Inner projections for two electrons on a sphere, with screened Coulomb repulsion

Two electrons on the surface of a sphere in ℝ³ have H = −½(∇₁² + ∇₂²) + V, with V = 8/(0.25r + r³) along the chord r, for unit radius. E is the lowest level of symmetry ¹Fᵉ, whose states are functions of r times (ζ₁z₂ − ζ₂z₁)(ζ₁² − ζ₂²), with ζ = x + iy.

Bounds are rounded outwards (lower ones down, upper ones up). Gaps come from the printed numbers.

Write the state as f(r) times the free state with orbital momenta 1 and 3. On f, H = 7 + K + V, and means ⟨…⟩ have the weight r⁵(4 − r²)² on [0, 2]. Here Krᵏ = ¼k(k + 10) rᵏ − k(k + 4) rᵏ⁻², so Kr = −5/r + (11/4)r and Kr² = −12 + 6r². Its levels are 0, 6, 14, … ⟨Krᵏ⟩ = 0 and ⟨r⟩ = 320/231 give ⟨r⁻¹⟩ = 16/21, ⟨r²⟩ = 2, ⟨r³⟩ = 1280/429, ⟨r⁴⟩ = 32/7, ⟨r⁵⟩ = 1024/143, ⟨r⁶⟩ = 80/7 and ⟨r⁷⟩ = 4096/221.

Schwarz's inequality gives V ≥ |g⟩⟨g|/⟨g²/V⟩ for any g. Choosing g = (K − ε)f makes this weaker repulsion solvable: it lifts as many of K's levels above ε as the quadratic form G = ⟨fg⟩ + ⟨g²/V⟩ has negative directions. Try f = 1 + (32/5)r, with Kf = −32/r + (88/5)r and 1/V = (0.25r + r³)/8:
⟨f²⟩ = ⟨1 + (64/5)r + (1024/25)r²⟩ = 1 + 4096/231 + 2048/25 = 581263/5775
⟨f Kf⟩ = ⟨−32/r − 1024/5 + (88/5)r + (2816/25)r²⟩ = −512/21 − 1024/5 + 512/21 + 5632/25 = 512/25
⟨(0.25r + r³)f²⟩ = ⟨(1/4)r + (16/5)r² + (281/25)r³ + (64/5)r⁴ + (1024/25)r⁵⟩ = 80/231 + 32/5 + 71936/2145 + 2048/35 + 1048576/3575 = 1401776/3575
⟨(0.25r + r³)f Kf⟩ = ⟨−8 − (256/5)r − (138/5)r² − (4416/25)r³ + (88/5)r⁴ + (2816/25)r⁵⟩ = 16958684/75075
⟨(0.25r + r³)(Kf)²⟩ = ⟨256/r + (3712/5)r − (26224/25)r³ + (7744/25)r⁵⟩ = 4096/21 + 237568/231 − 610304/195 + 720896/325 = 23412736/75075.
So G ≈ 59.462 − 157.12ε + 49.013ε², negative from 0.438 to 2.767. Hence E − 7 ≥ 2.767.

At ε = 2.811, one level must be lifted:
f = 1 − 3.6r − 0.29r²
g = 18/r + 0.669 + 0.2196r − 0.92481r²
⟨fg⟩ ≈ ⟨18/r − 64.131 − 7.4088r − 1.90938r² + 3.26563r³ + 0.268195r⁴⟩ ≈ −53.5291
⟨g²/V⟩ ≈ ⟨10.125/r + 0.752625 + 40.761r + 1.97927r² + 1.00698r³ − 4.13761r⁴ − 0.121919r⁵ − 0.0507721r⁶ + 0.106909r⁷⟩ ≈ 53.5088.
G ≈ −0.0203 < 0, so E − 7 ≥ 2.811. Bazley's projection on 1, 2, 4, 8 and 16 of K's eigenfunctions gives 2.402, 2.779, 2.81234, 2.81288806 and 2.812888829.

Building f from the first n of 1, r, r², …, with Rayleigh–Ritz in the same, encloses E − 7. Gaps are relative to V's shift of this level, about 2.81.
n | lower | upper | gap | time
2 | 2.8100 | 2.8154 | 0.19% | 10 ms
3 | 2.8119 | 2.8134 | 0.053% | 10 ms
4 | 2.81273 | 2.81294 | 0.0075% | 10 ms
6 | 2.81288859 | 2.81288900 | 1.5×10⁻⁵% | 20 ms
8 | 2.81288879 | 2.81288891 | 4.3×10⁻⁶% | 40 ms
12 | 2.81288889582 | 2.81288889596 | 5.0×10⁻⁹% | 90 ms
So 9.81288889582 ≤ E ≤ 9.81288889596.